Testing seven moments of four fermion modes

The c are fermion operators, and n = c†c. Does any state have these means?
  (a) ⟨n₁⟩ = 0.3, ⟨n₄⟩ = 0.6, ⟨n₂n₃⟩ = 0, ⟨n₂n₄⟩ = 0.4, ⟨n₃n₄⟩ = 0, ⟨n₁c†₂c₄⟩ = 0.2, ⟨n₁c†₃c₄⟩ = −0.2
  (b) ⟨n₁⟩ = 0.6, ⟨n₄⟩ = 0.35, ⟨n₂n₃⟩ = 0.65, ⟨n₂n₄⟩ = 0.3, ⟨n₃n₄⟩ = 0.25, ⟨n₁c†₂c₄⟩ = −0.5, ⟨n₁c†₃c₄⟩ = −0.3
  (c) ⟨n₁⟩ = 0.45, ⟨n₄⟩ = 0.4, ⟨n₂n₃⟩ = 0.7, ⟨n₂n₄⟩ = 0.3, ⟨n₃n₄⟩ = 0.35, ⟨n₁c†₂c₄⟩ = −0.15, ⟨n₁c†₃c₄⟩ = 0.45
  (d) ⟨n₁⟩ = 0.68, ⟨n₄⟩ = 0.62, ⟨n₂n₃⟩ = 0.26, ⟨n₂n₄⟩ = 0, ⟨n₃n₄⟩ = 0.56, ⟨n₁c†₂c₄⟩ = 0.44, ⟨n₁c†₃c₄⟩ = −0.24

(a) For A = x₁·n₁c₂ + x₂·n₁c₃ + x₃·c†₄c₃c₂ with real x, every state has ⟨A†A + AA†⟩ = xᵀMx ≥ 0 (the T2 condition). Here Mᵢⱼ is the real part of ⟨Oᵢ†Oⱼ + OⱼOᵢ†⟩, for the operators O in A. The given means are real, so the adjoint of each operator has the same mean:
  M₁₁ = ⟨n₁⟩; M₁₂ = 0; M₁₃ = ⟨n₁c†₃c₄⟩
  M₂₂ = ⟨n₁⟩; M₂₃ = −⟨n₁c†₂c₄⟩
  M₃₃ = ⟨n₄⟩ + ⟨n₂n₃⟩ − ⟨n₂n₄⟩ − ⟨n₃n₄⟩
With the given numbers, M = [[0.3, 0, −0.2], [0, 0.3, −0.2], [−0.2, −0.2, 0.2]]. No principal 2 × 2 minor is negative. Completing squares,
  10xᵀMx = (1/3)(3x₁ − 2x₃)² + (2/3)(−3x₂ + x₃)² − 3x₂².

The squared forms are independent, so a negative coefficient makes xᵀMx negative for some x, and no state has these means. For example, A = n₁c₂ + n₁c₃ + 2c†₄c₃c₂ demands 2⟨n₁⟩ + 4⟨n₄⟩ + 4⟨n₂n₃⟩ − 4⟨n₂n₄⟩ − 4⟨n₃n₄⟩ − 4⟨n₁c†₂c₄⟩ + 4⟨n₁c†₃c₄⟩ ≥ 0, but 2·0.3 + 4·0.6 − 4·0.4 − 4·0.2 + 4·(−0.2) = −0.2.

(b) With the given numbers, M = [[0.6, 0, −0.3], [0, 0.6, 0.5], [−0.3, 0.5, 0.45]]. Completing squares,
  20xᵀMx = 3(2x₁ − x₃)² + (2/3)(5x₂ + 3x₃)² − (14/3)x₂².

No state has these means: A = n₁c₂ − n₁c₃ + 2c†₄c₃c₂ demands 2⟨n₁⟩ + 4⟨n₄⟩ + 4⟨n₂n₃⟩ − 4⟨n₂n₄⟩ − 4⟨n₃n₄⟩ + 4⟨n₁c†₂c₄⟩ + 4⟨n₁c†₃c₄⟩ ≥ 0, but 2·0.6 + 4·0.35 + 4·0.65 − 4·0.3 − 4·0.25 + 4·(−0.5) + 4·(−0.3) = −0.2.

(c) With the given numbers, M = [[0.45, 0, 0.45], [0, 0.45, 0.15], [0.45, 0.15, 0.45]]. Completing squares,
  20xᵀMx = 9(x₁ + x₃)² + (3x₂ + x₃)² − x₃².

No state has these means: A = 2n₁c₂ + n₁c₃ − 2c†₄c₃c₂ demands 5⟨n₁⟩ + 4⟨n₄⟩ + 4⟨n₂n₃⟩ − 4⟨n₂n₄⟩ − 4⟨n₃n₄⟩ + 4⟨n₁c†₂c₄⟩ − 8⟨n₁c†₃c₄⟩ ≥ 0, but 5·0.45 + 4·0.4 + 4·0.7 − 4·0.3 − 4·0.35 + 4·(−0.15) − 8·0.45 = −0.15.

(d) With the given numbers, M = [[0.68, 0, −0.24], [0, 0.68, −0.44], [−0.24, −0.44, 0.32]]. Completing squares,
  25xᵀMx = (1/17)(17x₁ − 6x₃)² + (1/17)(17x₂ − 11x₃)² − (21/17)x₃².

No state has these means: A = n₁c₂ + n₁c₃ + 2c†₄c₃c₂ demands 2⟨n₁⟩ + 4⟨n₄⟩ + 4⟨n₂n₃⟩ − 4⟨n₂n₄⟩ − 4⟨n₃n₄⟩ − 4⟨n₁c†₂c₄⟩ + 4⟨n₁c†₃c₄⟩ ≥ 0, but 2·0.68 + 4·0.62 + 4·0.26 − 4·0.56 − 4·0.44 + 4·(−0.24) = −0.08.